The best shape of cluster for the t–J model on the square lattice at n = 2/3

Spin-½ electrons move on an infinite two-dimensional lattice, and the operators c are projected so that no site is doubly occupied. The bond vectors, in the lattice basis, are (1,0), (0,1). Each site has four bonds.

  H = Σ_bonds [−t T_ij + J(S_i·S_j − (1/4) n_i n_j)],

with T_ij = Σ_σ (c†_iσ c_jσ + h.c.), n_i = n_i↑ + n_i↓ and S_i the spin at i. Here t = 1 and J = 0.3. There are n = 2/3 electrons per site, and e is the ground-state energy per site.

Which of these clusters of six sites gives the highest lower bound on e? Sites are named by position, so 10 is the site at (1,0).
  (a) 00 01 02 10 12 20
  (b) 02 10 11 12 13 21
  (c) 02 10 11 12 13 22
  (d) 01 02 10 11 21 22
  (e) 01 02 10 11 12 20
  (f) 00 01 02 10 11 20
  (g) 00 01 02 10 11 21
  (h) 01 02 10 11 12 21
  (i) 00 01 02 10 11 12

Bounds are rounded outwards (lower ones down, upper ones up). Gaps come from the printed numbers.

Averaging a ground state over the lattice's symmetries keeps its energy and gives equivalent terms equal means. So if a cluster operator h has the same total coefficient, for each type of term, as one cell of H − μ Σ n_i, then e − (2/3)μ = ⟨h⟩, which is at least the lowest level λ of h over all sectors of particle number and Sᶻ. Each bound has its own best μ, and a cluster's means refer to a mixture of the lowest states of h with the right density. A cell has two bonds, so with the sites numbered as listed, equal weights are:
cluster | bonds | shape | weight of a bond | of a site
(a) | 12 14 23 35 46 | path | 2/5 | 1/6
(b) | 14 23 34 36 45 | tree | 2/5 | 1/6
(c) | 14 23 34 45 46 | tree | 2/5 | 1/6
(d) | 12 14 34 45 56 | tree | 2/5 | 1/6
(e) | 12 14 25 34 36 45 | 4-ring, two dangling sites | 1/3 | 1/6
(f) | 12 14 23 25 45 46 | 4-ring, two dangling sites | 1/3 | 1/6
(g) | 12 14 23 25 45 56 | 4-ring, two dangling sites | 1/3 | 1/6
(h) | 12 14 25 34 45 46 | 4-ring, two dangling sites | 1/3 | 1/6
(i) | 12 14 23 25 36 45 56 | two 4-rings | 2/7 | 1/6

Upper bounds come from trial states. Uncorrelated sites, filled at random, have energy −1/15. A Fermi sea with one fixed spin direction on each site (a net spin of 0.33 per site) gives e ≤ −0.7500. Separate strips holding 7/8 of the bonds, in matrix-product states of bond dimension 120, give e ≤ −0.8172. A gap is the distance from a lower bound to −0.8172, relative to the energy −1/15 + 0.8172 ≈ 0.7505 gained over the uncorrelated sites.

Each bound is at its best μ. N lists the particle numbers in one optimal mixture, with uncertified probabilities.
cluster | equal weights | optimized weights | gap | N | seconds
(a) | −1.3750 | −1.3202 | 67% | 4 | 0.2
(b) | −1.3478 | −1.2389 | 56% | 4 | 0.2
(c) | −1.2585 | −1.1437 | 44% | 3 (0.024), 4 (0.952), 5 (0.024) | 0.2
(d) | −1.3118 | −1.2425 | 57% | 4 | 0.2
(e) | −1.2541 | −1.1609 | 46% | 3 (0.047), 4 (0.906), 5 (0.047) | 0.4
(f) | −1.2505 | −1.1604 | 46% | 4 | 0.2
(g) | −1.2439 | −1.1527 | 45% | 4 | 0.3
(h) | −1.2527 | −1.1436 | 43% | 4 | 0.2
(i) | −1.1678 | −1.1280 | 41% | 4 | 0.2

Cluster (i) is best either way. Reweighting helps (c) most, by 0.1148.

The weights of (a), at μ = 1.67, round to
  h = −0.67 T_12 − 0.97(T_14 + T_23)/2 − 0.36(T_35 + T_46)/2 + 0.21 S_1·S_2 + 0.31(S_1·S_4 + S_2·S_3)/2 + 0.08(S_3·S_5 + S_4·S_6)/2 − 0.05 n_1 n_2 + 0.01(n_1 n_4 + n_2 n_3)/2 − 0.11(n_3 n_5 + n_4 n_6)/2 − 0.99(n_1 + n_2)/2 − 0.56(n_3 + n_4)/2 − 0.12(n_5 + n_6)/2.
With 0, 1, 2, … electrons the lowest levels are about 0.00, −1.38, −2.08, −2.33, −2.433, −2.417, −2.10. The proved minimum gives e ≥ −2.4335 + 1.67 × 2/3 ≥ −1.3202.

The weights of (h), at μ = 1.15, round to
  h = −0.27(T_12 + T_25)/2 − 0.94(T_14 + T_45)/2 − 0.79(T_34 + T_46)/2 + 0.13(S_1·S_2 + S_2·S_5)/2 + 0.36(S_1·S_4 + S_4·S_5)/2 + 0.11(S_3·S_4 + S_4·S_6)/2 − 0.22(n_1 n_2 + n_2 n_5)/2 + 0.01(n_1 n_4 + n_4 n_5)/2 + 0.06(n_3 n_4 + n_4 n_6)/2 − 0.28(n_1 + n_5)/2 + 0.04 n_2 − 0.16(n_3 + n_6)/2 − 0.75 n_4.
The levels are about 0.00, −1.36, −1.77, −1.869, −1.910, −1.908, −1.55. The proved minimum gives e ≥ −1.9103 + 1.15 × 2/3 ≥ −1.1437. A separate certificate, not shown, has less rounded coefficients, and its own minimum over all particle numbers gives −1.1436.

For (i), at μ = 1.53, h is the sum over rows of the coefficient times the average of the operators.
operators | equal share | mean at equal shares (uncertified) | optimized coefficient, rounded
T_ij, total −2:
  T_12, T_23, T_45, T_56 | 4/7 | 0.56 | −1.1
  T_14, T_36 | 2/7 | 0.41 | −0.45
  T_25 | 1/7 | 0.56 | −0.45
S_i·S_j, total 0.6:
  S_1·S_2, S_2·S_3, S_4·S_5, S_5·S_6 | 4/7 | −0.01 | 0.39
  S_1·S_4, S_3·S_6 | 2/7 | −0.36 | 0.05
  S_2·S_5 | 1/7 | −0.14 | 0.16
n_i n_j, total −0.15:
  n_1 n_2, n_2 n_3, n_4 n_5, n_5 n_6 | 4/7 | 0.32 | 0.02
  n_1 n_4, n_3 n_6 | 2/7 | 0.49 | −0.16
  n_2 n_5 | 1/7 | 0.24 | −0.01
n_i, total −1.53:
  n_1, n_3, n_4, n_6 | 2/3 | 0.72 | −0.62
  n_2, n_5 | 1/3 | 0.55 | −0.91
The levels are about 0.00, −1.11, −1.77, −2.05, −2.148, −2.10, −1.93. The proved minimum gives e ≥ −2.1483 + 1.53 × 2/3 = −1.1283. A separate certificate with less rounded coefficients gives −1.1280. Equal weights let ⟨S_1·S_2⟩ exceed ⟨S_1·S_4⟩ by 0.35, and the optimum brings both to about −0.09.

The gap 0.3108 of (i) splits among the terms of H by the difference of their uncertified means:
term | coefficient per site | mean in the bound | in the best trial state | part of the gap
T_ij | −2 | 0.508 | 0.355 | 0.306
S_i·S_j | 0.6 | −0.092 | −0.077 | 0.009
n_i n_j | −0.15 | 0.386 | 0.412 | −0.004

Two shapes can share H, each adding its own λ. Pairing (i) with (h) gives −1.1278, and pairing it with (a), (b), (c), (d), (e), (f) or (g) gains nothing at this precision.

Result: −1.1278 ≤ e ≤ −0.8172, a gap of 41%. The lower bound comes from pairing (i) with (h), by a separate certificate that is not shown. The best mean-field energy found, −0.7500, is too high by 0.0672 to 0.3778.

With J tripled, the optimized bounds become (a) −1.6645, (b) −1.5467, (c) −1.4106, (d) −1.5408, (e) −1.4479, (f) −1.4418, (g) −1.4215, (h) −1.4105 and (i) −1.3788, so the lead is unchanged.